Bound states of a network with six attractive vertices and one lead

The wires are AB, AD, DF, DG, FI, GH, JK, JL of length 1; AC, CE, GI, HJ of length 2. A half-infinite lead starts at K. A continuous ψ has the energy ∫ψ′² + Σαψ(vertex)², with α = −1 at A and C; α = −1/2 at F, I, J and K; α = 0 at D, G and L; α = 1 at B and E; α = 3 at H. Count the levels λ = −κ² below the continuum, and bound them.

Bounds on λ and κ are rounded outwards (lower ones down, upper ones up), and for the supersolution κ coth κℓ is rounded down and κ/sinh κℓ up. Percentages and factors come from the printed bounds, and are rounded up.

For given vertex values, named after the vertices, the least energy is approached with ψ linear on the wires and nearly constant on the leads:

3A²/2 + 2B² + 3D² + 3E²/2 + 3F²/2 + 5G²/2 + 9H²/2 + I² + 2J² + K²/2 + L² − 2AB − AC − 2AD − CE − 2DF − 2DG − 2FI − 2GH − GI − HJ − 2JK − 2JL
= 2(B − A/2)² + (3/2)(E − C/3)² − (1/6)(C + 3A)² + (5/2)(A − 2D/5)² + (1/2)(K − 2J)² + (L − J)² − (J + H/2)² + (19/4)(H − 4G/19)² + (13/5)(D − 5F/13 − 5G/13)² + (29/26)(F − 10G/29 − 26I/29)² + (1953/1102)(G − 133I/279)² − (167/558)I².

With three negative squares, there are exactly three negative levels.

Cutting every wire at its midpoint lowers all levels, and forcing ψ = 0 at a vertex's neighbours raises the lowest. Either way, each attractive vertex is left at the centre of a star, whose κ solves one equation.

vertex | cut star | pinned star
A | κ[2 tanh(κ/2) + tanh(κ)] = 1, κ ≤ 0.745 | unbound: Σ1/ℓ = 5/2 ≥ 1
C | κ[2 tanh(κ)] = 1, κ ≤ 0.772 | unbound: Σ1/ℓ = 1 ≥ 1
F | κ[2 tanh(κ/2)] = 1/2, κ ≤ 0.723 | unbound: Σ1/ℓ = 2 ≥ 1/2
I | κ[tanh(κ/2) + tanh(κ)] = 1/2, κ ≤ 0.602 | unbound: Σ1/ℓ = 3/2 ≥ 1/2
J | κ[2 tanh(κ/2) + tanh(κ)] = 1/2, κ ≤ 0.514 | unbound: Σ1/ℓ = 5/2 ≥ 1/2
K | κ[1 + tanh(κ/2)] = 1/2, κ ≤ 0.416 | unbound: Σ1/ℓ = 1 ≥ 1/2

So λ₁ ≥ −0.596. No pinned star binds, though the network does.

For given vertex values, the least energy plus κ²∫ψ² is a quadratic form. Its matrix Q has the diagonal α + κ×(leads) + Σκ coth κℓ and the off-diagonals −κ/sinh κℓ. At κ = 0.52, (κ coth κℓ, κ/sinh κℓ) is (1.088, 0.957) for ℓ = 1; (0.668, 0.421) for ℓ = 2. Rounded down and applied to (32, 15, 59, 20, 15, 24, 11, 3, 22, 3, 3, 3), Q gives

A: 1.844×32 − 0.957×(15 + 20) − 0.421×59 = 0.674
B: 2.088×15 − 0.957×32 = 0.696
C: 0.336×59 − 0.421×(32 + 15) = 0.037
D: 3.264×20 − 0.957×(32 + 24 + 11) = 1.161
E: 1.668×15 − 0.421×59 = 0.181
F: 1.676×24 − 0.957×(20 + 22) = 0.03
G: 2.844×11 − 0.957×(20 + 3) − 0.421×22 = 0.011
H: 4.756×3 − 0.957×11 − 0.421×3 = 2.478
I: 1.256×22 − 0.957×24 − 0.421×11 = 0.033
J: 2.344×3 − 0.421×3 − 0.957×(3 + 3) = 0.027
K: 1.108×3 − 0.957×3 = 0.453
L: 1.088×3 − 0.957×3 = 0.393

Such a positive vector with no negative row (a supersolution) makes Q positive semidefinite, so λ₁ ≥ −0.2704. In general Q has one negative pivot for each level below −κ². Take the pivots from A to L.

At κ = 0.512 they are 1.84, 1.59, 0.200, 2.18, 0.598, 1.13, 2.03, 4.30, 0.016, 2.19, 0.679, 0.409, and at 0.511 the negative one is I's −0.0047, so −0.2622 ≤ λ₁ ≤ −0.2611.
At κ = 0.321 they are 1.64, 1.44, −0.054, 5.15, 3.33, 1.25, 2.24, 4.17, 0.080, 2.07, 0.388, 0.0032, and at 0.32 the negative ones are C's −0.056 and L's −0.00079, so −0.10305 ≤ λ₂ ≤ −0.10240.
At κ = 0.276 they are 1.60, 1.42, −0.102, 3.92, 2.79, 1.22, 2.17, 4.13, −0.012, 2.18, 0.353, 0.0092, and at 0.275 the negative ones are C's −0.10, I's −0.014 and L's −0.014, so −0.07618 ≤ λ₃ ≤ −0.07562.

Against those upper bounds, κ² of the deepest cut stars overstates the binding energies by at most a factor of 2.3, a factor of 5.5 and a factor of 7.0, and the supersolution, with κ set just above the numerical ground state's, overstates the first by at most 3.6%.